A characteristic polynomial for two bosons and an impurity on a triangle

The bonds ⟨ij⟩ are 1–2, 1–3, 2–3. Two bosons hop with amplitude −t and an impurity with −t′. Two bosons on one site have energy U, and each boson on the impurity's site adds V. Enclose the lowest eigenvalue E₀ for
  (a) t = 1; t′ = 4; U = 3; V = −2
  (b) t = 2; t′ = 1; U = −2; V = 1
  (c) t = 2; t′ = 1; U = 6; V = 3
  (d) t = 1; t′ = 3; U = 12; V = −1

Bounds are rounded outwards (lower ones down, upper ones up). Percentages come from the rounded numbers as printed.

(a) Let ψ depend on the particles' sites, in the order named. No off-diagonal element is positive, so by Perron–Frobenius some ground state is nonnegative and has every symmetry. Up to the site permutations (1 2 3) and (1 2), and exchanging the bosons, the amplitudes (with their weights) are ψ₁ on [1,1,1] (3), ψ₂ on [1,1,2] (6), ψ₃ on [1,2,1] (12), ψ₄ on [1,2,3] (6). The weight w counts the configurations that share an amplitude. H is symmetric for the squared norm Σ wψ², and ⟨H⟩ = Σ wψ(Hψ)/Σ wψ². On the amplitudes, H acts as
  (Hψ)₁ = −ψ₁ − 8ψ₂ − 4ψ₃
  (Hψ)₂ = −4ψ₁ − ψ₂ − 2ψ₃ − 2ψ₄
  (Hψ)₃ = −ψ₁ − ψ₂ − 7ψ₃ − 5ψ₄
  (Hψ)₄ = −2ψ₂ − 10ψ₃
The sums of the principal minors, size by size, are −1 − 1 − 7 = −9; −31 + 3 + 5 − 4 − 50 = −77; 191 + 4 + 50 + 38 = 283; 1258. So q(x) = det(x − H) = x⁴ + 9x³ − 77x² − 283x + 1258.

Expand about a whole number just below the spectrum: q(−13 + u) = u⁴ − 43u³ + 586u² − 2506u + 712. The roots u are real because H is Hermitian, and positive because the signs alternate. With cₖ the coefficient of uᵏ, Σ 1/u = −c₁/c₀ and Σ 1/u² = (c₁² − 2c₀c₂)/c₀², and each sum exceeds the term of the lowest root. Σ 1/u = 1253/356 gives E₀ ≥ −12.7159 (Newton's step), and Σ 1/u² = (2506² − 2·712·586)/712² gives E₀ ≥ −13 + 712/√5445572 ≥ −12.6949. The quotient of the sums is a weighted mean of the roots, so E₀ ≤ −13 + 2506·712/5445572 ≤ −12.6723. The trial state ψ = (5, 4, 7, 6) has Hψ = (−65, −50, −88, −78) and ⟨H⟩ = (−975 − 1200 − 7392 − 2808)/(75 + 96 + 588 + 216) = −165/13 ≤ −12.6923.

Hence −12.6949 ≤ E₀ ≤ −12.6923, a gap of 0.024% of the trial energy's depth below the best unsymmetrized configuration (at −2). Numerically (uncertified) E₀ ≈ −12.69455, so the upper bound has 87% of the slack.

(b) Now
  (Hψ)₁ = −2ψ₂ − 8ψ₃
  (Hψ)₂ = −ψ₁ − 3ψ₂ − 4ψ₃ − 4ψ₄
  (Hψ)₃ = −2ψ₁ − 2ψ₂ − 2ψ₃ − 3ψ₄
  (Hψ)₄ = −4ψ₂ − 6ψ₃
The minors add to −3 − 2 = −5; −2 − 16 − 2 − 16 − 18 = −54; 20 − 10 = 10; 100. So q(x) = x⁴ + 5x³ − 54x² − 10x + 100.

Now q(−11 + u) = u⁴ − 39u³ + 507u² − 2331u + 1662. Σ 1/u = 777/554 gives E₀ ≥ −10.2871, and Σ 1/u² = (2331² − 2·1662·507)/1662² gives E₀ ≥ −11 + 1662/√3748293 ≥ −10.1416. Their quotient gives E₀ ≤ −11 + 2331·1662/3748293 ≤ −9.9664. The trial state ψ = (6, 8, 6, 7) has Hψ = (−64, −82, −61, −68) and ⟨H⟩ = (−1152 − 3936 − 4392 − 2856)/(108 + 384 + 432 + 294) = −2056/203 ≤ −10.1280.

Hence −10.1416 ≤ E₀ ≤ −10.1280, a gap of 0.17% of the trial energy's depth below the best unsymmetrized configuration (at −2). Numerically E₀ ≈ −10.1348, so the lower bound has 50% of the slack.

(c) Now
  (Hψ)₁ = 12ψ₁ − 2ψ₂ − 8ψ₃
  (Hψ)₂ = −ψ₁ + 5ψ₂ − 4ψ₃ − 4ψ₄
  (Hψ)₃ = −2ψ₁ − 2ψ₂ − 3ψ₄
  (Hψ)₄ = −4ψ₂ − 6ψ₃
The minors add to 12 + 5 = 17; 58 − 16 − 8 − 16 − 18 = 0; −208 − 192 − 216 − 186 = −802; −2132. So q(x) = x⁴ − 17x³ + 802x − 2132.

Now q(−7 + u) = u⁴ − 45u³ + 651u² − 3069u + 486. Σ 1/u = 341/54 gives E₀ ≥ −6.8417, and Σ 1/u² = (3069² − 2·486·651)/486² gives E₀ ≥ −7 + 486/√8785989 ≥ −6.8361. Their quotient gives E₀ ≤ −7 + 3069·486/8785989 ≤ −6.8302. The trial state ψ = (3, 5, 6, 8) has Hψ = (−22, −34, −40, −56) and ⟨H⟩ = (−198 − 1020 − 2880 − 2688)/(27 + 150 + 432 + 384) = −2262/331 ≤ −6.8338.

Hence −6.8361 ≤ E₀ ≤ −6.8338, a gap of 0.034% of the trial energy's depth below the best unsymmetrized configuration (at 0). Numerically E₀ ≈ −6.83600, so the upper bound has 96% of the slack.

(d) Now
  (Hψ)₁ = 10ψ₁ − 6ψ₂ − 4ψ₃
  (Hψ)₂ = −3ψ₁ + 9ψ₂ − 2ψ₃ − 2ψ₄
  (Hψ)₃ = −ψ₁ − ψ₂ − 5ψ₃ − 4ψ₄
  (Hψ)₄ = −2ψ₂ − 8ψ₃
The minors add to 10 + 9 − 5 = 14; 72 − 54 − 47 − 4 − 32 = −65; −440 − 40 − 320 − 300 = −1100; −2600. So q(x) = x⁴ − 14x³ − 65x² + 1100x − 2600.

Now q(−10 + u) = u⁴ − 54u³ + 955u² − 5800u + 3900. Σ 1/u = 58/39 gives E₀ ≥ −9.3276, and Σ 1/u² = (5800² − 2·3900·955)/3900² gives E₀ ≥ −10 + 3900/√26191000 ≥ −9.2380. Their quotient gives E₀ ≤ −10 + 5800·3900/26191000 ≤ −9.1363. The trial state ψ = (2, 2, 8, 7) has Hψ = (−24, −18, −72, −68) and ⟨H⟩ = (−144 − 216 − 6912 − 2856)/(12 + 24 + 768 + 294) = −1688/183 ≤ −9.2240.

Hence −9.2380 ≤ E₀ ≤ −9.2240, a gap of 0.17% of the trial energy's depth below the best unsymmetrized configuration (at −1). Numerically E₀ ≈ −9.2354, so the upper bound has 81% of the slack.